A waveguide of width 4 with two bulges

x | 0 | 6 | 7 | 9 | 15 | 16 | 18 | 19
ceiling | 4 | 3 | 4 | 6 | 3 | 2 | 5 | 2
floor | 0 | 1 | −1 | 0 | −1 | −1 | −1 | −2

Two hard walls run straight between these heights, and level beyond them. Bound the eigenvalues λₙ of −∇² below the continuum.

Bounds are rounded outwards (lower ones down, upper ones up), and all levels with the potential V are rounded down. Gaps and percentages come from the printed numbers.

The continuum's edge is π²/16 = 0.6168503. A cross-section of width w costs at least V = π²/w², so the lowest level of −f″ + Vf is a lower bound. Trial states f(x) times the local transverse ground state instead see W = V + (π²(a² + ab + b²)/3 + (a − b)²/4)/w², where a and b are the floor's and ceiling's slopes. So every level of −f″ + Wf is an upper bound (Born–Huang).

x | w | a, b | Ww²
0 to 6 | 4 to 2 | 1/6, −1/6 | 109π²/108 + 1/36 = 9.989
6 to 7 | 2 to 5 | −2, 1 | 2π² + 9/4 = 21.99
7 to 9 | 5 to 6 | 1/2, 1 | 19π²/12 + 1/16 = 15.69
9 to 15 | 6 to 4 | −1/6, −1/2 | 121π²/108 + 1/36 = 11.09
15 to 16 | 4 to 3 | 0, −1 | 4π²/3 + 1/4 = 13.41
16 to 18 | 3 to 6 | 0, 3/2 | 7π²/4 + 9/16 = 17.83
18 to 19 | 6 to 4 | −1, −3 | 16π²/3 + 1 = 53.64

At the energy edge − κ², the solution that decays on the left starts with f′/f = κ. By Sturm, a level lies lower exactly if f has a node or ends with f′/f < −κ. In unit steps, integrate with each step's least V at κ = 0.47, and with its largest W at κ = 0.21. The integration carries unrounded values.

to x | w there | least V | f′/f | largest W | f′/f
1 | 11/3 | 0.617 | 0.470 | 0.743 | 0.310
2 | 10/3 | 0.734 | 0.544 | 0.899 | 0.472
3 | 3 | 0.888 | 0.659 | 1.110 | 0.663
4 | 8/3 | 1.097 | 0.801 | 1.405 | 0.867
5 | 7/3 | 1.388 | 0.967 | 1.835 | 1.093
6 | 2 | 1.813 | 1.168 | 2.497 | 1.367
7 | 5 | 0.395 | 0.538 | 5.497 | 2.207
8 | 11/2 | 0.326 | 0.301 | 0.628 | 0.714
9 | 6 | 0.274 | 0.132 | 0.519 | 0.381
10 | 17/3 | 0.274 | 0.005 | 0.345 | 0.095
11 | 16/3 | 0.307 | −0.086 | 0.390 | −0.090
12 | 5 | 0.347 | −0.149 | 0.443 | −0.249
13 | 14/3 | 0.395 | −0.176 | 0.509 | −0.422
14 | 13/3 | 0.453 | −0.145 | 0.590 | −0.696
15 | 4 | 0.526 | −0.025 | 0.693 | −1.756
16 | 3 | 0.617 | 0.186 | 1.490 | node
17 | 9/2 | 0.487 | 0.233 | 1.982 | –
18 | 6 | 0.274 | 0.085 | 0.881 | –
19 | 4 | 0.274 | −0.039 | 3.352 | –

The first ends above −0.47 with no node, so no level is below 0.3959. The second has a node, so λ₁ ≤ 0.5728. These and finer steps give these levels, where with V only the first is a bound:

step | levels with V | with W
1 | 0.4059, 0.5164 | 0.5682
1/4 | 0.4318, 0.5782 | 0.5334
1/32 | 0.4401, 0.5959 | 0.5247

Cutting off a lead 1.5 widths down with a Robin wall of coefficient κ leaves a tail that costs at least its threshold minus κ². So λₙ is at least the smaller of that and the cut region's n-th level, which finite elements bound by Lehmann–Goerisch. The same functions, with tails that decay at the rate κ, give upper bounds. Binding is the edge minus the upper bound.

n | κ | lower | upper | binding/edge | gap/binding
1 | 0.3533 | 0.491958 | 0.491965 | 20.2% | 0.0056%

Neumann cuts at x = 0 and 19 leave level 2 at or above 0.7557, so exactly one level lies below the edge. Of the binding energy of λ₁, in steps of 1/32, V gives 142%, and W gives 74%. The stepped V also has one spurious level.